Is Seidl's plan optimal for five electrons with a softened Coulomb repulsion?

On a continuous line, the unit cells from x = 0 to 11 have constant densities ρ = A 0.1, B 0.2, C 0.2, D 0.3, E 0.6, F 0.9, G 0.8, H 0.9, J 0.5, K 0.3, L 0.2. Pairs at distance d repel with w = 1/√(d² + 2.25). V is the least mean repulsion of any plan, a joint distribution of the 5 positions with density ρ.

Bounds on V are rounded outwards (lower ones down, upper ones up), and percentages come from the printed numbers. Numbers after “at least” are rounded down, and those after “within” up, as is the constant κ.

With ∫xρ = 30.7 and ∫x²ρ ≈ 214.867, the mean d² of a pair is at most (1/2)(214.867 − 942.49/5) ≈ 13.18, which would need a fixed centre of mass. As w is falling and convex in d², V ≥ 2.545.

The running totals of ρ are 0.1, 0.3, 0.5, 0.8, 1.4, 2.3, 3.1, 4, 4.5, 4.8, 5. Seidl's plan puts particles where they reach t, t + 1, t + 2, t + 3 and t + 4, for t uniform in (0, 1), moving linearly through
t | positions | repulsion, at the unrounded positions
0 | 0, 4.33, 5.67, 6.88, 8 | 3.156
0.1 | 1, 4.5, 5.78, 7, 8.2 | 3.249
0.3 | 2, 4.83, 6, 7.22, 8.6 | 3.346
0.4 | 2.5, 5, 6.13, 7.33, 8.8 | 3.410
0.5 | 3, 5.11, 6.25, 7.44, 9 | 3.475
0.8 | 4, 5.44, 6.63, 7.78, 10 | 3.484
1 | 4.33, 5.67, 6.88, 8, 11 | 3.355
Integrating over t gives V ≤ 3.3853. The plan would be optimal if w were convex in d, but w is concave below d ≈ 1.06. The tangent at d = 1.91 stays under w down to 0, and using it on that stretch makes w convex and gives V ≥ 3.3489. The two differ because neighbours come within 1.13.

A plan on cell centres becomes a continuous one, with the same distances, when all particles slide together across their cells. This one gives V ≤ 3.443:
probability | cells | d | repulsion, rounded
0.1 | AEFHJ | 4, 5, 7, 8, 1, 3, 4, 2, 3, 1 | 3.028
0.1 | BEFHJ | 3, 4, 6, 7, 1, 3, 4, 2, 3, 1 | 3.173
0.1 | BEGGJ | 3, 5, 5, 7, 2, 2, 4, 0, 2, 2 | 3.322
0.1 | CEGHJ | 2, 4, 5, 6, 2, 3, 4, 1, 2, 1 | 3.429
0.1 | CFFHJ | 3, 3, 5, 6, 0, 2, 3, 2, 3, 1 | 3.567
0.3 | DFGHK | 2, 3, 4, 6, 1, 2, 4, 1, 3, 2 | 3.536
0.2 | EFGHL | 1, 2, 3, 6, 1, 2, 5, 1, 4, 3 | 3.648

For a lower bound, take any plan and round each coordinate up or down at random, independently and without bias, to a mesh of spacing h. That adds a variance of h²/6 on average, so if w″ ≤ κ the repulsion rises by at most κh²/6 for each pair, or 5κh²/3 in all. Here w″ peaks at d² = 3.375, and κ = 0.06 suffices. Whatever the plan, each cell's weight goes equally to its ends, giving node occupations m. So for any potential u on the nodes, the rounded plan costs at least the mesh bound, Σmu + min(repulsion − Σu), minimized over all their configurations. For h = 1, with an optimal u rounded:
x = 0, 1, 2, 3, 4, 5, 6, 7, 8, 9, 10, 11: m = 0.05, 0.15, 0.2, 0.25, 0.45, 0.75, 0.85, 0.85, 0.7, 0.4, 0.25, 0.1; u = 0, 0.133, 0.286, 0.516, 0.832, 1.089, 1.22, 1.213, 1.038, 0.701, 0.423, 0.205
Rounded down, Σmu is 4.5986 and the minimum is −1.2048, with particles at 4, 5, 7, 7 and 9.

Finer meshes, with upper bounds from sliding plans across cells of side h (the best of which stands for V in gap/V), give
h | nodes | mesh bound | 5κh²/3, rounded up | V ≥ | V ≤ | gap/V | time
1 | 12 | 3.393 | 0.100 | 3.293 | 3.443 | 4.4% | 0.03 s
1/2 | 23 | 3.388 | 0.025 | 3.363 | 3.401 | 1.1% | 0.2 s
1/4 | 45 | 3.3854 | 0.0063 | 3.3791 | 3.3892 | 0.30% | 3 s

The best of these bounds are 3.3791 ≤ V ≤ 3.3853, so Seidl's plan is within 0.19%, but not proved optimal. Changing the range in w = 1/√(d² + s), and taking the better of the mesh h = 1/4 and the bounds from Seidl's plan:
s | V ≥ | V ≤ | Seidl's plan | which is
0.25 | 4.2705 | 4.2706 | 4.2706 | optimal, as the tangent at d = 0.64 leaves w unchanged at all its distances
1 | 3.8315 | 3.8338 | 3.8338 | within 0.061%, but not proved optimal
6.25 | 2.67038 | 2.67362 | 2.67580 | too high by at least 0.081%
20.25 | 1.8282 | 1.8293 | 1.8357 | too high by at least 0.34%